Lower bounds from smaller clusters, for charges (+2, −1, −2, +1, −1) of masses (∞, 5, 2, 1, 1) in a plane

Five point charges move in a continuous plane, with H = Σ pᵢ²/2mᵢ + Σᵢ<ⱼ qᵢqⱼ/rᵢⱼ and ħ = 1. Particles 1 to 5 have charges +2, −1, −2, +1, −1 and masses ∞, 5, 2, 1, 1. E is the bottom of the spectrum. Labels such as 12 name groups of particles. Bound E by splitting H.

Bounds are rounded outwards (lower ones down, upper ones up). Gaps, and percentages of them, come from the printed numbers.

If H is split into pieces, E is at least the sum of their ground energies. An attraction −g/r with kinetic energy νk²/2, where the momentum k is conjugate to the separation, has the ground energy −2g²/ν. An isolated pair has ν = 1/mᵢ + 1/mⱼ:
attracting pairs | g | ν | energy alone
12 | 2 | 0.2 | −40
13 | 4 | 0.5 | −64
15 | 2 | 1 | −8
24 | 1 | 1.2 | −5/3
34 | 2 | 1.5 | −16/3
45 | 1 | 2 | −1

Drop the repulsions (14, 23, 25, 35) and divide each particle's kinetic energy equally among its attractions. Rounded down, the pairs get ν₁₂ = 0.1; ν₁₃ = 0.25; ν₁₅ = 0.5; ν₂₄ = 13/30; ν₃₄ = 7/12; ν₄₅ = 5/6, so E ≥ −2[4/0.1 + 16/0.25 + 4/0.5 + 1/(13/30) + 4/(7/12) + 1/(5/6)] ≥ −244.73. Better, particle 2 gives all to 12; 3 gives all to 13; 4 gives 0.33 to 24 and 0.67 to 34; 5 gives 0.67 to 15 and 0.33 to 45. Then ν₁₂ = 0.2; ν₁₃ = 0.5; ν₁₅ = ν₃₄ = 0.67; ν₂₄ = ν₄₅ = 0.33, and E ≥ −2[4/0.2 + 16/0.5 + 2 × 4/0.67 + 2 × 1/0.33] ≥ −140.01.

Any combination Σcₙpₙ with cⱼ − cᵢ = 1 (and c₁ = 0) is conjugate to the separation of i and j. A semidefinite program picks
k₁₂ = p₂ + 0.002p₃ + 0.091p₄ + 0.01p₅, ν₁₂ = 0.1979
k₁₃ = 0.001p₂ + p₃ + 0.121p₄ + 0.012p₅, ν₁₃ = 0.491
k₁₅ = 0.001p₂ + 0.001p₃ + 0.061p₄ + p₅, ν₁₅ = 0.815
k₂₄ = −0.069p₂ + 0.014p₃ + 0.931p₄ + 0.078p₅, ν₂₄ = 0.358
k₃₄ = 0.007p₂ − 0.101p₃ + 0.899p₄ + 0.075p₅, ν₃₄ = 0.726
k₄₅ = −0.003p₂ − 0.006p₃ − 0.414p₄ + 0.586p₅, ν₄₅ = 0.516
To three decimals, Σνk² is 0.2p₂² + 0.498p₃² + 0.997p₄² + 0.999p₅² + 0.001p₂·p₄ + 0.001p₂·p₅ − 0.001p₃·p₄ + 0.001p₄·p₅, and twice the kinetic energy is 0.2p₂² + 0.5p₃² + p₄² + p₅². Unrounded, the latter minus the former is positive semidefinite. So E ≥ −2[4/0.1979 + 16/0.491 + 4/0.815 + 1/0.358 + 4/0.726 + 1/0.516] ≥ −135.90.

A triple can also keep part of a repulsion. Each takes a positive part of the kinetic form, which fixes its three ν (rounded here, with their shares of the isolated values; the rest of each is spent in triples that lack that pair). Its energy is at least inf (hφ)/φ for its Hamiltonian h and any φ > 0 (Barta). Here log φ is a polynomial of 255 terms in compactified distances, and Bernstein expansions verify the infimum. With optimized shares:
123: potential −1.88/r₁₂ − 2.6/r₁₃ + 2/r₂₃, with ν₁₂ = 0.1846 (92%), ν₁₃ = 0.3016 (60%), ν₂₃ = 0.4678 (67%). Its pair 13 alone would have −44.83, and the triple is above −49.323.
135: potential −0.72/r₁₃ − 2/r₁₅ + 1.92/r₃₅, with ν₁₃ = 0.1011 (20%), ν₁₅ = 0.7770 (78%), ν₃₅ = 0.8111 (54%). Its pair 15 alone would have −10.30, and the triple is above −10.411.
124: potential −0.12/r₁₂ − 0.43/r₂₄ + 0.36/r₁₄, with ν₁₂ = 0.01495 (7.5%), ν₂₄ = 0.17729 (15%), ν₁₄ = 0.10121 (10%). Its pair 24 alone would have −2.086, and the triple is above −2.134.
134: potential −0.68/r₁₃ − 1.96/r₃₄ + 1.64/r₁₄, with ν₁₃ = 0.09719 (19%), ν₃₄ = 0.74489 (50%), ν₁₄ = 0.43314 (43%). Its pair 34 alone would have −10.31, and the triple is above −10.447.
245: potential −0.57/r₂₄ − 0.92/r₄₅ + 1/r₂₅, with ν₂₄ = 0.4127 (34%), ν₄₅ = 0.9887 (49%), ν₂₅ = 0.1573 (13%). Its pair 45 alone would have −1.712, and the triple is above −1.740.
345: potential −0.04/r₃₄ − 0.08/r₄₅ + 0.08/r₃₅, with ν₃₄ = 0.02528 (1.7%), ν₄₅ = 0.09443 (4.7%), ν₃₅ = 0.02476 (1.7%). Its pair 45 alone would have −0.136, and the triple is above −0.140.
No attraction goes to 125, 234 or 145. So E ≥ −49.323 − 10.411 − 2.134 − 10.447 − 1.740 − 0.140 ≥ −74.20.

From above, 300 correlated Gaussians give E ≤ −71.57, in ball arithmetic. Relative to that energy:
pieces | E ≥ | gap | seconds
pairs, equal shares | −244.73 | 242% | –
pairs, tuned shares | −140.01 | 96% | –
pairs, mixed momenta | −135.90 | 90% | 0.05
triples | −74.20 | 3.7% | 150
Thus −74.20 ≤ E ≤ −71.57, from the row for triples. Triples close 96% of the gap that pairs leave.

The rest is uncertified. The triples' own trial energies add up to −73.49, so up to about 27% of their gap comes from bounding them, and the rest from the splitting. With the repulsions dropped, the best triples would give about −133. In the Gaussian state the repulsion is 6.86 (14), 26.6 (23), 0.0318 (25) and 0.0636 (35), or 52% of the pairs' gap of 64.33. Each triple's mean in that state exceeds its bound. The last column is the loss, relative to |E|, of the best splitting without that triple and its copies.
triple | mean | excess, over all copies | loss without it
123 | −48.661 | 0.662 | 45%
135 | −9.906 | 0.505 | 5.7%
124 | −1.877 | 0.257 | under 0.5%
134 | −9.757 | 0.690 | 9.2%
245 | −1.279 | 0.461 | 0.87%
345 | −0.099 | 0.041 | under 0.5%

The relaxations' optimal ⟨1/r⟩, beside the Gaussian state's:
pairs | coupling | pairs' optimum | triples' optimum | Gaussians
12 | −2 | 40.4 | 29 | 28.7
13 | −4 | 32.6 | 26 | 27.1
14 | +2 | dropped | 3.2 | 3.43
15 | −2 | 9.82 | 1.9 | 0.0318
23 | +2 | dropped | 12 | 13.3
24 | −1 | 11.2 | 4.3 | 3.51
25 | +1 | dropped | 1.1 | 0.0318
34 | −2 | 11.0 | 4.2 | 3.59
35 | +2 | dropped | 1.1 | 0.0318
45 | −1 | 7.75 | 2.2 | 0.0320